Torsional levels of 2-phenylpyrazine

Let φ be the N–C–C–C dihedral angle of 2-phenylpyrazine (SMILES c1ccc(-c2cnccn2)cc1). In cm⁻¹, on 2π-periodic functions,

H = −F d²/dφ² + V, F = 0.392, V = 465 − 571 cos 2φ + 262 cos 4φ + 42 cos 6φ + 8 cos 8φ.

V was fitted to MP2/def2-TZVP energies along a relaxed scan (rms error 2 cm⁻¹), and F to the inverse reduced moment of inertia; the rounded numbers define H. Let E₀ < E₁ < … be the levels whose states are even in φ and have period π. Bound the ground level E₀ and the spacings above it, and find what they prove about the shape of 2-phenylpyrazine. All claims are about this model, not about experiment.

Bounds, including derived ones, the tabulated min U and any figure marked "at least" or "at most", are rounded outwards (lower ones down, upper ones up). Percentages come from the printed numbers.

Between 0° and 90°, V peaks at 0° (206.0) and 90° (1264.0). The well at 28° has V = 0.603 and V″ = 4767.24, so its harmonic quantum is √(2·0.392·4767.24) = 61.135 and its harmonic ground level 31.171.

For any S(φ), Barta's inequality with exp S gives E₀ ≥ min U, where U = V − 0.392(S″ + S′²). A cosine series S makes U a polynomial in cos 2φ, whose minimum is checked by Sturm's theorem.

S = 11.6 cos 2φ − 5.1 cos 4φ gives U ≈ 277.94 − 367.29 cos 2φ + 335.51 cos 4φ − 143.53 cos 6φ + 89.57 cos 8φ, with the minima 22.41 at 27° and 23.20 at 50°.

S = 2.8 cos 2φ − 0.654 cos 4φ − 1.8 cos 6φ gives a U with the minima 28.67 at 24° and 28.67 at 34°.

S = 12.417 cos 2φ − 6.605 cos 4φ + 0.552 cos 6φ − 0.5733 cos 8φ gives a U with the minima 29.36 at 24°, 29.36 at 33° and 29.50 at 64°.

cosines in S | best min U found | distance to the upper bound 30.454360, relative to the zero-point energy 29.9 | time
1 | 0.6 | 99.8% | 60 ms
2 | 22.4 | 27% | 90 ms
3 | 28.6 | 6.2% | 100 ms
4 | 29.3 | 3.9% | 200 ms
6 | 30.22 | 0.78% | 300 ms
8 | 30.389 | 0.22% | 700 ms
12 | 30.440 | 0.048% | 1.2 s

Excited levels need another argument. Keep cos mφ for even m ≤ M. Within the omitted waves H ≥ 0.392m², and only the first 4 of them couple back, so a finite matrix bounds every level from below. That floor passes E₁ only from m ≈ √(88.29/0.392) = 15.0. The upper ends are Ritz values, and the results after this table use M = 56. Rows that would repeat the one above are left out.

M | E₀ | E₁ | time
8 | [−134, 45] | [0, 172] | 6 ms
16 | [−54, 33] | [31, 97] | 7 ms
24 | [30.20, 30.50] | [78.7, 88.5] | 10 ms
32 | [30.45429, 30.45441] | [88.2842, 88.2921] | 10 ms
40 | [30.454359, 30.454360] | [88.288763, 88.288774] | 10 ms
48 | [30.454359, 30.454360] | [88.288768, 88.288769] | 20 ms

In this table Barta's bound with 4 cosines is passed at M = 24. The lowest harmonic level, 31.171, is too high by at least 0.71.

With E₁ in [88.288768, 88.288769], the spacing E₁ − E₀ is 57.834 to 57.835. The same truncation works in the other sectors, where the bounds are subtracted before rounding. Among sin mφ with even m, the lowest level is 0.00018815 to 0.00018816 above E₀. Among cos mφ with odd m, the lowest level is at most 1×10⁻⁹ above E₀. Among sin mφ with odd m, the lowest level is 0.00018815 to 0.00018816 above E₀. E₀ is about 175.5 below the lowest peak, at 0°.

Gaps and ratios use the printed bounds unless stated. Intermediate decimals and uncertified values are each rounded from full precision, but the harmonic levels use the printed ones.